A correlation in the Ising ferromagnet in a field on a two-dimensional net with coordination 5

The infinite net has sites A and B in each cell (x,y). The bonds are A–B, A–B(1,0), A–B(0,−1), A–B(0,1), A–B(1,−1) and their translates, where a bare letter means cell 0. Each site has a spin + or −, and δᵢⱼ is 1 for equal spins and 0 otherwise, while uᵢ is 1 for + and 0 for −. The Boltzmann weight has a factor (3/2)^δᵢⱼ for each bond and (5/3)^uᵢ for each site. Up to a shift of the energy's zero, that is H = −ΣJσᵢσⱼ − hΣσᵢ with βJ = 0.203 and βh = 0.255. Bound ⟨δᵢⱼ⟩ on sites A and B, averaged over the lattice's symmetries, in any periodic Gibbs state.

Bounds are rounded outwards (lower ones down, upper ones up), and the gaps between them come from the printed numbers.

Averaging over lattice symmetries keeps a state Gibbs. In a Gibbs state any finite set of free sites has Boltzmann probabilities given its boundary (the Dobrushin–Lanford–Ruelle equations), but the boundary's distribution is unknown. So any quantity's average lies between its least and greatest conditional mean, and terms that average to zero by symmetry may be added to it first. The tables give these conditional means, with one boundary state for each distinct row of means, and in each ⟨X⟩ is the wanted average.

Let site 0 = A be free, with the boundary 1 = B, 2 = B(1,0), 3 = B(0,−1), 4 = B(0,1), 5 = B(1,−1). Take X = δ₀₁, Y = u₀, V = (u₁ + u₂ + u₃ + u₄ + u₅)/5 and W = u₁. By symmetry ⟨Y⟩ = ⟨V⟩ and ⟨Y⟩ = ⟨W⟩.
boundary | odds +:− | X | Y | V | W | X + (31/8)(Y − V) + (15/46)(Y − W) | X + (5/9)(Y − V) − (2/15)(Y − W)
+++++ | 405:32 | 405/437 | 405/437 | 1 | 1 | 0.619 | 0.896
++++− | 45:8 | 45/53 | 45/53 | 4/5 | 1 | 0.990 | 2138/2385
+++−− | 5:2 | 5/7 | 5/7 | 3/5 | 1 | 1.064 | 0.816
++−−− | 10:9 | 10/19 | 10/19 | 2/5 | 1 | 0.861 | 0.660
+−−−− | 40:81 | 40/121 | 40/121 | 1/5 | 1 | 0.618 | 0.492
−++++ | 45:8 | 8/53 | 45/53 | 4/5 | 0 | 0.6179 | 0.065
−+++− | 5:2 | 2/7 | 5/7 | 3/5 | 0 | 0.961 | 0.254
−++−− | 10:9 | 9/19 | 10/19 | 2/5 | 0 | 1.135 | 0.474
−+−−− | 40:81 | 81/121 | 40/121 | 1/5 | 0 | 1.283 | 0.698
−−−−− | 160:729 | 729/889 | 160/889 | 0 | 0 | 1.576 | 0.896
X + (31/8)(Y − V) + (15/46)(Y − W) is least at −++++, so ⟨X⟩ ≥ 0.6179. X + (5/9)(Y − V) − (2/15)(Y − W) is greatest at ++++−, so ⟨X⟩ ≤ 2138/2385.

Let sites 0 = A and 1 = B be free, with the boundary 2 = B(1,0), 3 = B(0,−1), 4 = B(0,1), 5 = B(1,−1), 6 = A(−1,0), 7 = A(0,1), 8 = A(0,−1), 9 = A(−1,1). Take X = δ₀₁, Y = (u₀ + u₁)/2 and V = (u₂ + u₃ + u₄ + u₅ + u₆ + u₇ + u₈ + u₉)/8. By symmetry ⟨Y⟩ = ⟨V⟩.
boundary | odds ++:+−:−+:−− | X | Y | V | X + (11/4)(Y − V) | X + (1/2)(Y − V)
++++++++ | 18225:1440:1440:256 | 0.8652 | 0.9206 | 1 | 0.647 | 0.8255
+++++++− | 2025:360:160:64 | 0.8007 | 0.8758 | 7/8 | 0.803 | 0.801
++++++−− | 2025:810:160:144 | 0.6910 | 0.7996 | 3/4 | 0.827 | 0.716
+++++−−− | 4050:3645:320:648 | 0.5423 | 0.6964 | 5/8 | 0.739 | 0.578
++++−−−− | 16200:32805:1280:5832 | 0.392608 | 0.592378 | 1/2 | 0.6466 | 0.439
+++−+++− | 225:40:40:16 | 241/321 | 265/321 | 3/4 | 0.959 | 0.789
+++−++−− | 225:90:40:36 | 261/391 | 290/391 | 5/8 | 0.988 | 0.726
+++−+−−− | 450:405:80:162 | 0.5579 | 0.6313 | 1/2 | 0.919 | 0.624
+++−−−−− | 1800:3645:320:1458 | 0.4511 | 0.5237 | 3/8 | 0.860 | 0.525
++−−++−− | 25:10:10:9 | 17/27 | 35/54 | 1/2 | 1.037 | 0.704
++−−+−−− | 100:90:40:81 | 181/311 | 165/311 | 3/8 | 1.010 | 0.660
++−−−−−− | 400:810:160:729 | 0.5379 | 0.4216 | 1/4 | 1.010 | 0.624
+−−−+−−− | 400:360:360:729 | 0.6106 | 0.4110 | 1/4 | 1.053 | 0.691
+−−−−−−− | 1600:3240:1440:6561 | 0.63554 | 0.30683 | 1/8 | 1.136 | 0.726
−−−−−−−− | 6400:12960:12960:59049 | 0.716 | 0.212 | 0 | 1.299 | 0.822
X + (11/4)(Y − V) is least at ++++−−−−, so ⟨X⟩ ≥ 0.6466. X + (1/2)(Y − V) is greatest at ++++++++, so ⟨X⟩ ≤ 0.8255.

Using every such identity gives a linear program for the boundary states' probabilities. Each row below adds one set of free sites, which replaces any that it contains. Gaps are relative to |⟨δᵢⱼ⟩ − 1/2|, the distance from random states, which is 0.288 at the last row's midpoint.
region added | unknowns | ⟨δᵢⱼ⟩ ≥ | ⟨δᵢⱼ⟩ ≤ | gap | time
each single site | 20 | 0.729 | 0.896 | 58% | <0.01 s
A, B | 76 | 0.759 | 0.802 | 15% | <0.01 s
B(0,−1), A | 212 | 0.780 | 0.799 | 6.6% | 0.04 s
B(1,−1), A | 348 | 0.782 | 0.799 | 5.9% | 0.1 s
A, B, A(0,1) | 648 | 0.7834 | 0.7920 | 3.0% | 0.6 s
A, B(1,0), A(0,1) | 784 | 0.7840 | 0.7915 | 2.6% | 0.9 s
A, B, A(0,1), B(0,1) | 560 | 0.7841 | 0.7914 | 2.5% | 0.3 s
A, B(1,0), A(0,1), B(1,1), A(0,2) | 1,344 | 0.7858 | 0.7908 | 1.7% | 5 s
A, B, A(0,1), B(0,1), A(0,2), B(0,2) | 2,128 | 0.7861 | 0.7907 | 1.6% | 18 s

In row 6, the range is [0.4111, 0.8601] from one region and its own symmetries alone, [0.7097, 0.8127] with identities between single sites and [0.7801, 0.7959] with some of those between pairs. Using translations as the only lattice symmetry gives [0.7835, 0.7921]. With the weight (3/2)^(δᵢⱼ) changed to w^(δᵢⱼ), row 6 gives [0.5862, 0.5913] at w = 8/7, [0.6370, 0.6471] at w = 5/4, [0.9466, 0.9528] at w = 2 and [0.7176, 0.9947] at w = 3.